Exactly solvable pieces for the mixed-spin (1/2, 1) Heisenberg model on a bond-depleted square lattice, J = (1, 1/2, 3/4, 1)

Spins 1/2 (A and B sites) and 1 (C sites) sit on an infinite square lattice with 1/5 of its bonds removed. Its 2D cell has five sites (A1, A2, B1, B2, C), and B1(1,0) is B1 shifted by (1,0) cells. Each cell's eight bonds form four symmetry classes:
class 1, J₁ = 1: B1–C, B2–C (making three-site paths)
class 2, J₂ = 1/2: A1–B1(1,0), A2–B2(1,0) (making dimers)
class 3, J₃ = 3/4: A1–A2(0,−1), A1–A2(1,−1) (making chains)
class 4, J₄ = 1: A1–B1, A2–B2 (making dimers)
H = Σ J Sᵢ·Sⱼ counts each bond once, with ħ = 1. Bound the ground-state energy per site, e.

Decimal bounds are rounded outwards (lower ones down, upper ones up). Gaps and percentages come from the printed numbers.

Let cₖ be the mean of ⟨S·S⟩ over class k. The classes have 2/5, 2/5, 2/5 and 2/5 bonds per site, so e = (2/5)c₁ + (1/5)c₂ + (3/10)c₃ + (2/5)c₄. An operator inequality on a small piece, averaged over its symmetry copies, constrains c₁, c₂, c₃ and c₄ in any state. Minimizing e under such constraints gives a lower bound. A piece's sites are numbered as listed, and a sum of spins shares its letter with its quantum number.

Single bonds allow −1 ≤ c₁ ≤ 1/2 for spins 1/2 and 1 and −3/4 ≤ c₂, c₃, c₄ ≤ 1/4 for spins 1/2 and 1/2, so e ≥ −43/40, with the optimum c = (−1, −3/4, −3/4, −3/4).

Stars.
(a) On the two-arm star {B1, A1, C}, K = S₂+S₃ and T = S₁+K give S₁·K = (1/2)T(T+1) − (1/2)K(K+1) − 3/8, with minimum −5/4 at (K, T) = (3/2, 1) (next −3/4 at (1/2, 0), then 1/4 at (1/2, 1)). Its bonds 1–3 (class 1) and 1–2 (class 4) give c₁ + c₄ ≥ −5/4, which the last optimum's −7/4 violates.
(b) The two-arm star {B1, A1(−1,0), C} has the levels of (a). Its bonds 1–3 (class 1) and 1–2 (class 2) give c₁ + c₂ ≥ −5/4, which the last optimum's −7/4 violates.
(c) On the three-arm star {A1, B1, A2(0,−1), A2(1,−1)}, K = S₂+S₃+S₄ and T = S₁+K give S₁·K = (1/2)T(T+1) − (1/2)K(K+1) − 3/8, with minimum −5/4 at (K, T) = (3/2, 1) (next −3/4 at (1/2, 0), then 1/4 at (1/2, 1)). Its bonds 1–3, 1–4 (class 3) and 1–2 (class 4) give 2c₃ + c₄ ≥ −5/4, which the last optimum's −9/4 violates.
(d) On the three-arm star {B1, A1, A1(−1,0), C}, K = S₂+S₃+S₄ and T = S₁+K give S₁·K = (1/2)T(T+1) − (1/2)K(K+1) − 3/8, with minimum −3/2 at (K, T) = (2, 3/2) (next −1 at (1, 1/2), then 0 at (0, 1/2)). Its bonds 1–4 (class 1), 1–3 (class 2) and 1–2 (class 4) give c₁ + c₂ + c₄ ≥ −3/2, which the last optimum's −5/2 violates.
By (a), (b), (c) and (d), e = (1/5)(c₁ + c₄) + (3/20)(c₁ + c₂) + (3/20)(2c₃ + c₄) + (1/20)(c₁ + c₂ + c₄) ≥ −1/4 − 3/16 − 3/16 − 3/40 = −7/10, now at c = (−1, −1/4, −1/2, −1/4).

Complete multipartite pieces.
(e) On the square {A1, A1(1,0), B1(1,0), A2(1,−1)} (opposite corners first), K = S₁+S₂, L = S₃+S₄ and T = K+L give K·L = (1/2)T(T+1) − (1/2)L(L+1) − (1/2)K(K+1), with minimum −2 at (K, L, T) = (1, 1, 0) (next −1 at (1, 1, 1)). Its bonds 1–3 (class 2), 1–4, 2–4 (class 3) and 2–3 (class 4) give c₂ + 2c₃ + c₄ ≥ −2, which the last optimum's −3/2 satisfies.
They gain nothing, as c = (−1, −1/4, −1/2, −1/4) still satisfies the one inequality kept for these pieces.

Trial states give upper bounds.
Put B1 and B2 down and A1, A2 and C up, reversing with each step along the second axis. Then 2 of 2, 2 of 2, 2 of 2 and 2 of 2 bonds are antiparallel, so c = (−1/2, −1/4, −1/4, −1/4) and e ≤ −17/40 = −0.425.
On each antiparallel bond of class 1, 3 or 4, with i up and j down, now apply exp(−2iθ SˣᵢSʸⱼ), and write s = sin θ, u = cos θ. These gates commute, and a partner of spin S shortens a site's mean spin by u^(2S). Summing 2S over a site's partners gives m = 3 (A1, A2, B1, B2) and 2 (C). With g = uᵐ⁻¹, a gated bond's ⟨S·S⟩ is multiplied by gᵢgⱼ + s(gᵢ + gⱼ), and any other's by u^(2S) for each partner that its ends don't share:
  c₁ = −(1/2)u³ − (1/2)su − (1/2)su²
  c₂ = −(1/4)u⁶
  c₃ = −(1/4)u⁴ − (1/2)su²
  c₄ = −(1/4)u⁴ − (1/2)su²
At s = 0.36, c ≈ (−0.7306, −0.1649, −0.3461, −0.3461) and e ≤ −0.5674.
Or isolate the bond {A1, A2(0,−1)} and the two-arm star {C, B1, B2}, repeated in every cell. Rotation-averaged ground states make all other bonds vanish. On {C, B1, B2}, K = S₂+S₃ and T = S₁+K give S₁·K = (1/2)T(T+1) − (1/2)K(K+1) − 1, with minimum −2 at (K, T) = (1, 0). So e ≤ (−9/16 − 2)/5 = −41/80 = −0.5125.

Each row keeps the pieces above it, except in the last column. Gaps run from the exact fractions above to the −0.5674 of the gated state, relative to its magnitude.
pieces added | inequalities kept for these pieces (the strongest for each left side) | e ≥ | gap | e ≥ from these and single bonds
single bonds | 8 | −1.0750 | 89% | −1.0750
stars | 12 | −0.7000 | 23% | −0.7000
complete multipartite pieces | 1 | −0.7000 | 23% | −0.9250
The last column also rests on:
  for complete multipartite pieces, e = (2/5)c₁ + (1/20)c₂ + (1/4)c₄ + (3/20)(c₂ + 2c₃ + c₄) ≥ −2/5 − 3/80 − 3/16 − 3/10 = −37/40
Of the inequalities kept in all rows together, eight aren't printed above, as no bound in the table needs them.

So −0.7000 ≤ e ≤ −0.5674. The gated state leaves slack 0.1733 in (a), 0.3545 in (b), 0.2117 in (c) and 0.2584 in (d). Multiplied by 1/5, 3/20, 3/20 and 1/20, that is 26%, 40%, 24% and 10% of the gap of 0.1326. With e ≤ −0.5674, the inequalities above force c₁ ≤ −0.212; c₃ ≤ −0.058.

Varying J₂ alone also uses:
  c₂ + 2c₃ ≥ −5/4, from equal weights on the three-arm star {A1, A2(0,−1), B1(1,0), A2(1,−1)}
The bound is then a broken line:
J₂ | optimal c | e ≥
0 to 11/8 | (−1, −1/4, −1/2, −1/4) | −13/20 − (1/10)J₂
11/8 to 2 | (−1/2, −3/4, −1/4, −1/4) | −3/8 − (3/10)J₂